Gap of a frustration-free condensate with 4 modes

N bosons with annihilators a, b, c, d have the Hamiltonian H/N, where H = B₁†B₁ + B₂†B₂ + B₃†B₃ + B₄†B₄ + B₅†B₅ + B₆†B₆ and
B₁ = a² − ab
B₂ = ab − b²
B₃ = ac − bc
B₄ = ad − bd
B₅ = 4ad − c²
B₆ = 4bd − c²
Bound the least nonzero level Δ as N → ∞.

All bounds are rounded outwards (lower ones down, upper ones up).

H is a sum of positive terms hᵢⱼ, one for each pair of particles. On monomials in the creation operators it acts by differentiation, and is an integer matrix. It conserves n(c) + 2n(d). Two particles: H = [[2,−1,0], [−2,2,−2], [0,−1,2]] on a²,ab,b²; H = [[1,−1], [−1,1]] on ac,bc; H = [[17,−1,−8], [−1,17,−8], [−4,−4,4]] on ad,bd,c²; and H = 0 on any other pair. So a pair term has norm 20.

Upper bounds. A condensate φ on which every B vanishes has zero energy. Move one boson to an eigenvector of the weighted sum of ∇B∇Bᵀ/|φ|². That state is an eigenstate of H/N up to an error of order 1/√N, so each nonzero eigenvalue x is at least Δ. A search for condensates with low x gave these examples. By amplitudes a:b:c:d,
0:0:0:1 has [[17,−1,0,0], [−1,17,0,0], [0,0,0,0], [0,0,0,0]], x²(x − 16)(x − 18) = 0, so Δ ≤ 16.
1:1:0:0 has [[1,−1,0,0], [−1,1,0,0], [0,0,0,0], [0,0,0,16]], x²(x − 2)(x − 16) = 0, so Δ ≤ 2.
36:36:12:1 has [[2753,−2737,−96,576], [−2737,2753,−96,576], [−96,−96,1152,−6912], [576,576,−6912,41472]]/2737, x²(2737x − 5490)(2737x − 42640) = 0, so Δ ≤ 2.006.
1:1:2:1 has [[23,−7,−16,16], [−7,23,−16,16], [−16,−16,32,−32], [16,16,−32,32]]/7, x²(7x − 30)(7x − 80) = 0, so Δ ≤ 30/7.
1:1:4:4 has [[145,−17,−64,32], [−17,145,−64,32], [−64,−64,64,−32], [32,32,−32,16]]/17, x²(17x − 162)(17x − 208) = 0, so Δ ≤ 162/17.

Lower bounds. H² sums products of pair terms that coincide (≥ 0), share one particle (T) or are disjoint (R ≥ 0). If T + tR ≥ κH for n particles and some fixed t, averaging over the n-subsets of N particles gives T + tR(n − 3)/(N − 3) ≥ κH(N − 2)/(n − 2). For large N the left side is at most H², so Δ ≥ κ/(n − 2). For n = 3, κ is the least generalized eigenvalue away from the zero mode. On the classes of connected states on which H acts:
a³,a²b,ab²,b³: H = [[6,−2,0,0], [−6,6,−4,0], [0,−4,6,−6], [0,0,−2,6]], T = [[30,−16,6,0], [−48,42,−32,18], [18,−32,42,−48], [0,6,−16,30]], (κ − 2)(κ − 5)(κ − 8) = 0, κ = 2
a²c,abc,b²c: H = [[4,−2,0], [−4,4,−4], [0,−2,4]], T = [[14,−10,6], [−20,20,−20], [6,−10,14]], (κ − 2)(κ − 5) = 0, κ = 2
a²d,abd,ac²,b²d,bc²: H = [[36,−2,−8,0,0], [−4,36,−8,−4,−8], [−8,−4,6,0,−2], [0,−2,0,36,−8], [0,−4,−2,−8,6]], T = [[718,−106,−160,6,32], [−212,724,−128,−212,−128], [−160,−64,52,32,12], [6,−106,32,718,−160], [32,−64,12,−160,52]], (κ − 16)(5κ − 117)(7κ² − 127κ − 262) = 0, κ = −1.870
acd,bcd,c³: H = [[18,−2,−24], [−2,18,−24], [−4,−4,12]], T = [[100,28,−192], [28,100,−192], [−32,−32,96]], (5κ − 18)(κ − 8) = 0, κ = 18/5
ad²,bd²,c²d: H = [[34,−2,−8], [−2,34,−8], [−8,−8,4]], T = [[580,−68,−128], [−68,580,−128], [−128,−128,64]], (κ − 16)(κ − 18) = 0, κ = 16
That proves nothing.
For n = 4, t = 1, κ is the least generalized eigenvalue away from the zero mode. On the worst classes of connected states on which H acts:
a⁴,a³b,a²b²,ab³,b⁴: H = [[12,−3,0,0,0], [−12,12,−6,0,0], [0,−9,12,−9,0], [0,0,−6,12,−12], [0,0,0,−3,12]], T + R = [[144,−60,16,0,0], [−240,192,−120,48,0], [96,−180,208,−180,96], [0,48,−120,192,−240], [0,0,16,−60,144]], (κ − 4)(3κ − 28)(3κ − 44)(κ − 20) = 0, κ = 4
a³c,a²bc,ab²c,b³c: H = [[9,−3,0,0], [−9,9,−6,0], [0,−6,9,−9], [0,0,−3,9]], T + R = [[84,−44,16,0], [−132,116,−88,48], [48,−88,116,−132], [0,16,−44,84]], (κ − 4)(3κ − 28)(3κ − 44) = 0, κ = 4
a³d,a²bd,a²c²,ab²d,abc²,b³d,b²c²: H = [[57,−3,−8,0,0,0,0], [−9,57,−8,−6,−8,0,0], [−12,−4,10,0,−3,0,0], [0,−6,0,57,−8,−9,−8], [0,−8,−6,−8,10,0,−6], [0,0,0,−3,0,57,−8], [0,0,0,−4,−3,−12,10]], T + R = [[2388,−300,−352,16,48,0,0], [−900,2420,−256,−600,−304,48,96], [−528,−128,152,48,−20,0,16], [48,−600,96,2420,−304,−900,−256], [144,−304,−40,−304,168,144,−40], [0,16,0,−300,48,2388,−352], [0,48,16,−128,−20,−528,152]], (κ − 32)(11κ − 556)(103κ² − 4200κ + 8496)(14κ² − 751κ + 5548) = 0, κ = 2.135
a²cd,abcd,ac³,b²cd,bc³: H = [[38,−3,−24,0,0], [−6,38,−24,−6,−24], [−8,−4,15,0,−3], [0,−3,0,38,−24], [0,−4,−3,−8,15]], T + R = [[1000,−124,−720,16,144], [−248,1016,−576,−248,−576], [−240,−96,276,48,12], [16,−124,144,1000,−720], [48,−96,12,−240,276]], (κ − 24)(11κ − 316)(41κ² − 1160κ + 912) = 0, κ = 0.8094
So Δ ≥ 0.404.

Lower bounds on Δ as n grows. Knabe's version uses only the n-particle gap ε and the pair term's norm, and the other columns are κ/(n − 2):
n | largest matrix | gap ε of H ≥ | Knabe (ε − 20)/(n − 2) | t = 0 | t = 1 | t = 100 | seconds
3 | 5 | 4 | none | fails (≈ −1.9) | fails (≈ −1.9) | fails (≈ −1.9) | 0.03
4 | 7 | 6 | none | 0.0851 | 0.404 | 2 | 0.07
5 | 9 | 8 | none | 1.12 | 1.34 | 2 | 0.08
7 | 15 | 12 | none | 1.73 | 1.88 | 2 | 0.1
10 | 26 | 18 | none | 1.979 | 2 | 2 | 0.2
15 | 51 | 28 | 8/13 | 2 | 2 | 2 | 0.8
25 | 126 | 48 | 28/23 | 2 | 2 | 2 | 11

So Δ = 2 exactly. A worst state (uncertified) at n = 25, t = 100 has mean composition 50:50:≈0:≈0%, against 50:50:0:0% for the best condensate above.